Freezing one spin at a time: a lower bound for a 12-site piece of the triangular lattice in the Hubbard model

The sites, with one orbital each, lie on a triangular grid:

 1   2   3   4
   5       6   7
     8   9  10
      11  12

The 20 nearest-neighbour bonds are 1–2–3–4, 6–7, 8–9–10, 11–12, 1–5, 2–5, 3–6, 4–6, 4–7, 5–8, 6–9, 6–10, 7–10, 8–11, 9–11, 9–12 and 10–12. The Hamiltonian is H = −t Σ hᵢⱼ + Σ εᵢnᵢ + U Σ nᵢ↑nᵢ↓, where hᵢⱼ = Σσ (c†ᵢσ cⱼσ + h.c.) hops along a bond. Here t = 1 and U = 4, so energies are in units of t. The site energy εᵢ is −3 on sites 6 and 9, and 0 elsewhere.

We bound E₀, the lowest energy of this finite lattice model with 10 electrons, from below using only 12×12 matrices.

Bounds are rounded outwards (lower ones down, upper ones up), unless marked “about”. Gaps and percentages come from the printed numbers.

The one-electron levels are −5.3765, −3.4774, −2.2925, −0.7314, −0.5354, −0.4481, 0, 0.6156, 1, 1.4094, 1.9108 and 1.9254, so 10 free electrons close a shell below a gap of 0.0873. Minimizing the one-body part and the interaction separately gives about −24.83. From above, the best determinant found, with Sᶻ = 1, gives −16.569 and a Lanczos vector of spin 1 over 627,264 determinants gives E₀ ≤ −18.066, a correlation energy of 1.497.

Every multiplet has a state with five electrons of each spin. Write H = H↑ + H↓, where H↑ has the up spins' one-body terms and half of the interaction. The down electrons don't move in H↑ (a Falicov–Kimball model), so its minimum is found by freezing them on five sites, raising those by 2, and filling the lowest five levels. H↓ has the same minimum. There are 792 patterns, in 406 symmetry classes, and all were bounded in interval arithmetic in 0.02 s. These are the lowest eight and the highest two. A bond is cut if just one of its ends holds a frozen electron.

frozen on | equivalent patterns | bonds cut | moving electrons there | energy ≥
{4, 7, 10, 11, 12} | 1 | 8 | 0.39 | −10.7670
{1, 4, 7, 8, 11} | 2 | 10 | 0.48 | −10.7591
{1, 4, 7, 11, 12} | 1 | 10 | 0.48 | −10.7526
{1, 3, 4, 7, 10} | 2 | 9 | 0.43 | −10.7392
{1, 3, 4, 7, 11} | 2 | 10 | 0.47 | −10.7198
{1, 4, 7, 10, 12} | 2 | 9 | 0.41 | −10.7027
{1, 4, 7, 10, 11} | 2 | 11 | 0.47 | −10.6421
{2, 3, 4, 7, 10} | 2 | 8 | 0.45 | −10.6389
{3, 6, 8, 9, 10} | 1 | 10 | 1.78 | −8.1021
{1, 2, 5, 6, 9} | 1 | 10 | not unique | −7.9782

With {4, 7, 10, 11, 12} frozen, the filled levels are −5.033, −3.080, −2.269, −0.320 and −0.065, and the next is 1.000. Before rounding, the filled levels add up to the table's first energy, so E₀ ≥ 2×(−10.7670) = −21.5340. That closes 49% of the distance from −24.83 to the upper bound and leaves 232% of the correlation energy.

Nothing yet makes the frozen and the moving electrons share one density, as the two spins do at Sᶻ = 0 in any multiplet. Adding Σ wᵢ(nᵢ↑ − nᵢ↓) to H↑ and subtracting it from H↓ leaves H unchanged, and keeps the halves mirror images. A moving electron now pays wᵢ and a frozen one −wᵢ. The table gives mean densities per spin and site for the pattern above, each rounded on its own, and tuned values of w, with w₁ = 0.

equivalent sites | frozen | moving | trial state | w
1 | 0 | 0.53 | 0.37 | 0
2, 5 | 0 | 0.47 | 0.37 | 0.07
3, 8 | 0 | 0.71 | 0.41 | 0.01
4, 11 | 1 | 0.09 | 0.37 | −0.06
6, 9 | 0 | 0.86 | 0.59 | 0.68
7, 12 | 1 | 0.06 | 0.39 | −0.03
10 | 1 | 0.08 | 0.40 | 0

lowest patterns now | bonds cut | filled levels' sum ≥ | Σw over the pattern | energy ≥
{2, 3, 4, 7, 10} | 8 | −9.4566 | −0.01 | −9.4466
{4, 5, 7, 9, 10} | 12 | −8.7865 | 0.66 | −9.4465
{4, 5, 7, 9, 11} | 13 | −8.8429 | 0.6 | −9.4429
{2, 3, 7, 9, 10} | 12 | −8.7098 | 0.73 | −9.4398
{1, 4, 6, 9, 11} | 12 | −8.1990 | 1.24 | −9.4390
{2, 3, 6, 7, 8} | 11 | −8.6989 | 0.74 | −9.4389

So E₀ ≥ 2×(−9.4466) = −18.8932, and the gap shrinks by 76%, to 55% of the correlation energy. For other U and electron numbers N the same steps give:

U | N | a lowest pattern at w = 0 | bonds cut | E₀ ≥ | with tuned w | E₀ ≤ (determinant)
−4 | 10 | {3, 5, 6, 7, 9} | 13 | −39.124 | −38.662 | −37.137
0.5 | 10 | {1, 4, 7, 8, 11} | 10 | −24.113 | −23.755 | −23.634
2 | 10 | {1, 4, 7, 8, 11} | 10 | −22.721 | −21.291 | −20.381
8 | 10 | {4, 7, 10, 11, 12} | 8 | −20.476 | −16.323 | −12.822
16 | 10 | {4, 7, 10, 11, 12} | 8 | −19.569 | −14.495 | −11.160
4 | 4 | {1, 2} | 3 | −17.696 | −15.385 | −14.824
4 | 6 | {7, 10, 12} | 6 | −21.456 | −19.142 | −18.175
4 | 8 | {3, 4, 8, 11} | 8 | −22.160 | −19.648 | −17.967
4 | 12 | {1, 3, 5, 7, 10, 11} | 14 | −19.355 | −16.570 | −14.033
4 | 14 | {1, 2, 3, 4, 5, 10, 11} | 11 | −14.470 | −11.995 | −9.787
4 | 16 | {2, 3, 4, 5, 7, 8, 10, 12} | 11 | −7.051 | −5.207 | −3.430